Ground-state bootstrap of a double well coupled to a harmonic mode

On the whole of ℝ², with ħ = 1, H = ½(p_x² + p_y²) + V and
  V = 0.25(x² − 1)² − 0.5x + 0.25(y − x/2)².
Bound the ground energy E₀ on both sides.

Bounds, including derived ones, are rounded outwards (lower ones down, upper ones up). Widths and growth factors come from the printed numbers, and keep two significant digits.

Expanded, V = 0.25x⁴ − 0.4375x² − 0.25xy + 0.25y² − 0.5x + 0.25. The partial derivatives of V are
  V_x = x³ − 0.875x − 0.25y − 0.5
  V_y = −0.25x + 0.5y
Stationarity, ⟨[H, O]⟩ = 0, gives
  O = xp_x: ⟨p_x²⟩ = ⟨x⁴⟩ − 0.875⟨x²⟩ − 0.25⟨xy⟩ − 0.5⟨x⟩
  O = yp_y: ⟨p_y²⟩ = −0.25⟨xy⟩ + 0.5⟨y²⟩
  O = p_x: ⟨x³⟩ − 0.875⟨x⟩ − 0.25⟨y⟩ − 0.5 = 0
  O = p_y: −0.25⟨x⟩ + 0.5⟨y⟩ = 0
So E₀ = ⟨ε⟩, with ε = 0.75x⁴ − 0.875x² − 0.5xy + 0.5y² − 0.75x + 0.25.

Every state has ⟨O†O⟩ ≥ 0, and the ground state also has ⟨O†[H, O]⟩ ≥ 0, as O cannot lower its energy. For O = ∂_x + W, with a polynomial W, these are ⟨P⟩ ≥ 0 and ⟨N⟩ ≥ 0, where
  P = xV_x + W² − W_x, N = ½V_xx − 2WV_x + 0.5|∇W|², and likewise in the other variables.

From below:
  O = ∂_x − 0.56 + 0.32x − 0.2y + 0.47x²: P₁ = 1.2209x⁴ + 0.3008x³ − 0.188x²y − 1.299x² − 0.378xy + 0.04y² − 1.7984x + 0.224y − 0.0064
  O = ∂_y − 0.17 − 0.27x + 0.66y + 0.14x²: P₂ = 0.0196x⁴ − 0.0756x³ + 0.1848x²y + 0.0253x² − 0.6064xy + 0.9356y² + 0.0918x − 0.2244y − 0.6311
  ε − 0.5P₁ − 0.5P₂ = 0.12975x⁴ − 0.1126x³ + 0.0016x²y − 0.23815x² − 0.0078xy + 0.0122y² + 0.1033x + 0.0002y + 0.56875
This equals 0.417 + vᵀGv, where the positive pivots of G's Gaussian elimination show that it is a sum of squares:
  v = (y, x², x, 1), G = [0.0122, 0.0008, −0.0039, 0.0001; 0.0008, 0.12975, −0.0563, −0.135; −0.0039, −0.0563, 0.03185, 0.05165; 0.0001, −0.135, 0.05165, 0.15175], pivots ≈ 0.012, 0.13, 0.0064, 0.0043
Hence E₀ ≥ 0.417.

From above:
  O = ∂_x + 1.4x: N₃ = −2.8x⁴ + 3.95x² + 0.7xy + 1.4x + 0.5425
  O = ∂_y + 0.7y: N₄ = 0.35xy − 0.7y² + 0.495
  −ε − 0.36N₃ − 0.72N₄ − 0.47V_x − 0.23V_y = 0.258x⁴ − 0.47x³ − 0.547x² − 0.004xy + 0.004y² + 0.71475x + 0.0025y − 0.5667
This equals −1.17 + vᵀGv:
  v = (y, x², x, 1), G = [0.004, 0, −0.002, 0.00125; 0, 0.258, −0.235, −0.39; −0.002, −0.235, 0.233, 0.357375; 0.00125, −0.39, 0.357375, 0.6033], pivots ≈ 0.0040, 0.26, 0.018, 0.013
Hence E₀ ≤ 1.17.

Give weight 1 to x and weight 2 to y and each momentum. Both conditions, for all O up to a total weight, and stationarity, for products of two such O, form a semidefinite program in the moments. Its least and greatest ⟨H⟩ bound E₀, and its duals are checked exactly. The width between the bounds is relative to the zero-point energy, E₀ − min V ≈ 1.12.

constraints | free moments | lower | upper | width | seconds
⟨V⟩ with position moments only | 8 | −0.5518 | none | — | 0.007
weight 2, without ⟨O†[H, O]⟩ ≥ 0 | 6 | 0.441 | none | — | 0.01
weight 2 (6 operators) | 7 | 0.441 | 0.983 | 0.48 | 0.02
weight 3 (10 operators) | 15 | 0.5580 | 0.595 | 0.033 | 0.03
weight 4 (20 operators) | 24 | 0.5680066 | 0.568020 | 1.2×10⁻⁵ | 0.1
weight 5 (30 operators) | 42 | 0.56800886 | 0.56800897 | 9.8×10⁻⁸ | 0.3

Trial states give E₀ ≤ 0.580 (Hartree product) and E₀ ≤ 0.56800890 (44 oscillator states a variable). The bootstrap's upper bound passes the first at weight 4.

With constraints left out at weight 4, each bound's distance from the opposite end of the best interval, [0.56800886, 0.56800890], grows by the factor in brackets:

restriction | lower | upper
momenta appear in no product | 0.557 (×4800) | 0.963 (×35000)
no product of two momenta | 0.567944 (×28) | 0.5704 (×210)
no O above weight 2 mixes variables | 0.56783 (×78) | 0.5737 (×510)
no O of weight 4 acts on x | 0.5584 (×4200) | 0.591 (×2100)
no O of weight 4 acts on y | 0.56783 (×78) | 0.5711 (×280)

The same constraints bound other means. The further columns are uncertified.

mean of | certified at weight 4 | a loose optimum at weight 2, without ⟨O†[H, O]⟩ ≥ 0 | Hartree product state
x | [0.72419, 0.72432] | 0.23 | 0.74
y | [0.36209, 0.36216] | 0.11 | 0.37
x² | [0.97853, 0.97863] | 1.10 | 0.98
y² | [0.87095, 0.87098] | 0.85 | 0.84
xy | [0.35453, 0.35458] | 0.35 | 0.27
x⁴ | [1.94559, 1.94576] | 1.43 | 1.94
p_x² | [0.63861, 0.63869] | 0.27 | 0.65

The covariance of x and y is in [0.09221, 0.09236], so they are correlated. The variance of x is at least 0.453, so the dipole sum rule makes its polarizability at least 4 × 0.453² ≥ 0.820. The harmonic approximation min V + ½Σω, with min V ≈ −0.552 and ω ≈ 0.69, 1.85, gives 0.718, which is provably too high.